Moment hierarchy for the spin-1/2 XXZ model on the J₁–J₂ hyperoctagon lattice, J = (1, 0.4), Δ = 2

Spins 1/2 with Pauli matrices X, Y, Z sit on the infinite J₁–J₂ hyperoctagon lattice. Its 3D cell has four sites (A1 to A4), and A2(0,1,0) is A2 shifted by (0,1,0) cells. Each cell's 18 bonds form two symmetry classes:
class 1, J₁ = 1: A1–A2(0,1,0), A1–A3(0,0,−1), A1–A4, A2–A3(1,0,0), A2–A4, A3–A4 (first neighbours, making a connected net)
class 2, J₂ = 0.4: A1–A2, A1–A2(−1,0,−1), A1–A3, A1–A3(1,1,0), A1–A4(0,1,0), A1–A4(0,0,−1), A2–A3, A2–A3(0,−1,−1), A2–A4(1,0,0), A2–A4(0,−1,0), A3–A4(−1,0,0), A3–A4(0,0,1) (second neighbours, making separate nets)
H = Σ J (XᵢXⱼ + YᵢYⱼ + Δ ZᵢZⱼ) counts each bond once, with Δ = 2. Bound the ground-state energy per site, e.

Bounds and proved ranges are rounded outwards (lower ends down, upper ends up), and a tiny safety margin can shift even round values. Gaps and percentages come from the printed numbers.

Let t₁, t₂ be the means of ⟨XX + YY⟩ over each class and z₁, z₂ those of ⟨ZZ⟩ over each class. Then e = 1.5 t₁ + 1.2 t₂ + 3z₁ + 2.4 z₂. Averaged over spin rotations about z, a bond has ⟨XX⟩ = ⟨YY⟩ = t/2. One bond splits into blocks with ZZ = −1 and 1, with levels −4, 0, 2 in class 1; −1.6, 0, 0.8 in class 2. Term by term, e ≥ −(3/2) × 4 − 3 × 1.6 = −10.8000.

Any state bounds e from above. These repeat a unit along the given cell vectors, perhaps with commuting or disjoint gates on top, so that interval arithmetic can evaluate them on the infinite lattice.
optimized unit | repeated by | e ≤
four unentangled spins | (1,0,0) (0,1,0) (0,0,1) | −1.8 + 10⁻⁶
four spins with 18 commuting gates exp(−iθSᶻSᶻ), one a bond, in local axes | (1,0,0) (0,1,0) (0,0,1) | −2.2384
one 16-site cluster | (1,1,2) (1,−1,0) (0,1,−1) | −2.1846
one 16-site cluster joined by four 4-site gates | (1,1,2) (1,−1,0) (0,1,−1) | −2.2770

The matrix ⟨P†Q⟩ over any list of operators is positive semidefinite in every state. A ground state averaged over symmetries keeps its energy, so entries can be equated under translations and 24 point operations, and many vanish or coincide by spin symmetries and time reversal. Optimizing over the remaining entries, or moments, is a semidefinite program, whose dual certificate is verified in interval arithmetic. The list is centred on A1, with 1 included, and reach is the sum of an operator's sites' distances from the centre, in bonds. For example, with A1, A4, A2, A2(0,1,0) as sites 0 to 3, the matrix's real part includes
P \ Q | X₀ | X₁ | X₂ | iZ₀Y₂ | iZ₀Y₃
X₀ | 1 | (1/2)t₁ | (1/2)t₂ | (1/2)t₂ | (1/2)t₁
X₁ | (1/2)t₁ | 1 | (1/2)t₁ | 0 | 0
X₂ | (1/2)t₂ | (1/2)t₁ | 1 | −z₂ | 0
iZ₀Y₂ | (1/2)t₂ | 0 | −z₂ | 1 | ⟨Y₂Y₃⟩
iZ₀Y₃ | (1/2)t₁ | 0 | 0 | ⟨Y₂Y₃⟩ | 1

rung | operators added (how many) | moments | e ≥ | relative gap to −2.2770 | uncertified t₁, t₂, z₁, z₂ | seconds
1 | X, Y, Z to reach 1 (30); H's own bond strings to reach 1 (27) | 14 | −2.7835 | 22% | −0.70, −0.19, −0.38, −0.15 | <0.1
2 | X, Y, Z to reach 3 (387); H's own bond strings to reach 3 (207) | 966 | −2.7835 | 22% | −0.70, −0.19, −0.38, −0.15 | 1
3 | other Pauli strings on bonds to reach 2 (126) | 1057 | −2.6059 | 14% | −0.77, −0.01, −0.43, −0.06 | 3
4 | H's own bond strings to reach 4 (378); other Pauli strings on bonds to reach 4 (756) | 3579 | −2.5958 | 14% | −0.77, −0.02, −0.42, −0.06 | 27

Starting from rung 3's −2.6059, each group of operators is either dropped or extended by one shell, and the extensions' gains were used to choose rung 4:
operators | e ≥ if dropped | next reach (how many) | moments | e ≥ if extended
X, Y, Z | −2.7835 | not run | – | –
H's own bond strings | −2.6059 | 4 (378) | 1837 | −2.6059
other Pauli strings on bonds | −2.7835 | 3 (414) | 1863 | −2.5976
Of the extensions that were run, that of other Pauli strings on bonds gains most, 0.0083 or 2.5% of that rung's gap.

Rung 4 raises the −10.8000 found by hand to −2.5958, with a separate certificate that isn't printed. So −2.5958 ≤ e ≤ −2.2770, which is 0.4770 to 0.7958 below the unentangled state's −1.8. Diagonalizing 16 sites with periods (1,1,2) (1,−1,0) (0,1,−1) gives an uncertified −2.3664. Minimizing and maximizing a mean under rung 3 and e ≤ −2.2770 bounds it too.
symmetry-averaged mean | rung 4, uncertified | best trial state | proved range
t₁ | −0.770 | −0.505 | −1.079 to −0.209
t₂ | −0.016 | −0.014 | −0.456 to 0.471
z₁ | −0.424 | −0.325 | not run
z₂ | −0.062 | −0.220 | −0.334 to 0.299
XX on A1–A2(−1,0,0) (2 steps) | 0.063 | not run | −0.289 to 0.396
XX on A1–A1(0,1,0) (2 steps) | 0.070 | not run | −0.307 to 0.524
XX on A1–A1(1,0,0) (3 steps) | 0.005 | not run | −0.569 to 0.572
XX on A1–A4(0,1,1) (3 steps) | −0.003 | not run | not run

At other values of Δ, rung 3 and a state with commuting gates, its repeating unit and angles chosen afresh for each row, give these bounds, beside the rung's uncertified means:
Δ | e ≥ | e ≤ | relative gap | t₁ | t₂ | z₁ | z₂ | XX on A1–A2(−1,0,0)
0.5 | −1.6173 | −1.3053 | 24% | −0.84 | −0.05 | −0.40 | 0.01 | 0.09
1 | −1.9254 | −1.5124 | 27% | −0.84 | −0.02 | −0.42 | −0.01 | 0.07
1.5 | −2.2564 | −1.8578 | 21% | −0.82 | −0.01 | −0.43 | −0.03 | 0.06
2.5 | −2.9723 | −2.6351 | 13% | −0.72 | −0.02 | −0.42 | −0.09 | 0.06
3 | −3.3537 | −3.0430 | 10% | −0.66 | −0.03 | −0.42 | −0.12 | 0.05
4 | −4.1524 | −3.8809 | 7.0% | −0.56 | −0.04 | −0.42 | −0.16 | 0.05